Consistent marginals for the spin-1 Ising–Heisenberg sawtooth chain with biquadratic exchange

Each cell n ∈ ℤ has spins aₙ and bₙ of length 1 (ħ = 1), and

H = Σₙ [aᶻₙbᶻₙ + bᶻₙaᶻₙ₊₁ + 1.5 aₙ·aₙ₊₁ + 0.5 [(aₙ·bₙ)² + (bₙ·aₙ₊₁)²]].

Bound the ground-state energy per cell, e, by requiring a cluster's density matrix to look translation invariant.

Gaps and percentages come from the printed, rounded numbers, unless stated otherwise.

On the consecutive sites a₁, b₁, a₂, b₂, a₃ (written a₁…a₃), sharing each term equally among its copies gives

K = (1/2) (aᶻ₁bᶻ₁ + aᶻ₂bᶻ₂ + bᶻ₁aᶻ₂ + bᶻ₂aᶻ₃) + (3/4) (a₁·a₂ + a₂·a₃) + (1/4) [(a₁·b₁)² + (a₂·b₂)² + (b₁·a₂)² + (b₂·a₃)²],

whose translates add up to H. The lowest sectors of K begin at −1.366 for total Sᶻ = 0 (51 states), −1.382 for ±1 (45) and −1.127 for ±2 (30). So e ≥ −1.382 (bounds are verified and rounded outwards). Averaged over translations, the true state has the same reduced density matrix (marginal) on a₁b₁a₂ and a₂b₂a₃, and minimizing ⟨K⟩ under that condition raises the bound to −1.211. To see what matters, each row below requires one more operator to have the same mean on all its copies in the cluster. Each was picked for its gain and simplicity, from up to 13 tried at that step.

operator | copies' means in the previous optimal density matrix | e ≥ | part of the full gain so far | lost if only this row is dropped (from unrounded values)
aᶻₙbᶻₙ | −0.47, 0.06 | −1.324 | 34% | 29%
bᶻₙaᶻₙ₊₁ | −0.17, −0.51 | −1.297 | 50% | 29%
aˣₙbˣₙ + aʸₙbʸₙ | −0.14, 0.09 | −1.289 | 54% | 14%
(bₙ·aₙ₊₁)² | 1.16, 1.05 | −1.278 | 61% | 20%
(aₙ·bₙ)² | 1.04, 1.18 | −1.264 | 69% | 20%
bˣₙaˣₙ₊₁ + bʸₙaʸₙ₊₁ | 0.09, −0.22 | −1.240 | 83% | 14%
(aᶻₙ)² | 0.53, 0.61, 0.53 | −1.235 | 86% | 3%

The multipliers of these conditions add terms that cancel between translates. Rounded, they give the certificate

K′ = 0.22 aᶻ₁bᶻ₁ + 0.78 aᶻ₂bᶻ₂ + 0.78 bᶻ₁aᶻ₂ + 0.22 bᶻ₂aᶻ₃ + 0.75 a₁·a₂ + 0.75 a₂·a₃ − 0.12 (a₁·b₁)² + 0.62 (a₂·b₂)² + 0.62 (b₁·a₂)² − 0.12 (b₂·a₃)² − 0.16 (aˣ₁bˣ₁ + aʸ₁bʸ₁) + 0.16 (aˣ₂bˣ₂ + aʸ₂bʸ₂) + 0.16 (bˣ₁aˣ₂ + bʸ₁aʸ₂) − 0.16 (bˣ₂aˣ₃ + bʸ₂aʸ₃) − 0.08 (aᶻ₁)² + 0.16 (aᶻ₂)² − 0.08 (aᶻ₃)².

The lowest sectors of K′ begin at −1.23705 for total Sᶻ = 0, −1.235 for ±1, −1.197 for ±2 and −1.220 for ±3. So e ≥ −1.238. The last row's −1.235 uses the multipliers before rounding, and the full −1.211 uses all the conditions, in separate certificates.

Matrix-product states of bond dimension χ give e ≤ −1.021 (χ = 2), −1.074 (χ = 4), −1.086 (χ = 8), −1.089 (χ = 16) and −1.090 (χ = 32). The best product state found has −0.510, so the correlation energy is about 0.580. The table's three lower bounds impose no condition, equal means for the terms of H, and equal marginals. The gap from the third to −1.090 is given relative to the correlation energy.

best cluster tried of each length | states | no condition | terms of H | marginals | gap | time
a₁b₁a₂ | 27 | −1.791 | −1.791 | −1.791 | 121% | 0.3 s
a₁…b₂ | 81 | −1.972 | −1.790 | −1.789 | 121% | 0.1 s
a₁…a₃ | 243 | −1.382 | −1.295 | −1.211 | 21% | 0.2 s
a₁…b₃ | 729 | −1.450 | −1.289 | −1.181 | 16% | 1 s

Hence −1.181 ≤ e ≤ −1.090. The lower bound comes from the marginals on a₁…b₃, by a separate certificate that is not printed. On a₁…b₃, operators outside H close 54% of the gap left at −1.289.

uncertified mean | optimum on 5 spins | on 6 | trial state
aᶻₙbᶻₙ | −0.144 | −0.154 | −0.185
bᶻₙaᶻₙ₊₁ | −0.144 | −0.159 | −0.185
aₙ·aₙ₊₁ | −1.320 | −1.320 | −1.204
(aₙ·bₙ)² | 1.058 | 1.120 | 1.086
(bₙ·aₙ₊₁)² | 1.058 | 1.106 | 1.086
aˣₙbˣₙ + aʸₙbʸₙ | 0.022 | −0.013 | 0.009
bˣₙaˣₙ₊₁ + bʸₙaʸₙ₊₁ | 0.022 | 0.017 | 0.009
(aᶻₙ)² | 0.630 | 0.589 | 0.587

The optimum has entropy 2.03 bits on a₁…a₃ but 2.78 on a₁b₁a₂, a drop that no translation-invariant state can have. On a₁…b₃ the drop is 0.49 bits.

With coefficient g on O = (aₙ·bₙ)² + (bₙ·aₙ₊₁)², equal marginals within a₁…b₃ and freshly optimized trial states with χ ≤ 16 give:

g | e ≥ | e ≤ | product state | gap | ⟨O⟩ at the optimum | in the trial state
0.25 | −1.780 | −1.646 | −1.135 | 26% | 2.604 | 2.302
0.5 | −1.181 | −1.089 | −0.510 | 16% | 2.226 | 2.172
0.75 | −0.638 | −0.554 | 0.000 | 15% | 2.132 | 2.114
1 | −0.111 | −0.030 | 0.500 | 15% | 2.088 | 2.081
1.5 | 0.921 | 1.001 | 1.500 | 16% | 2.047 | 2.048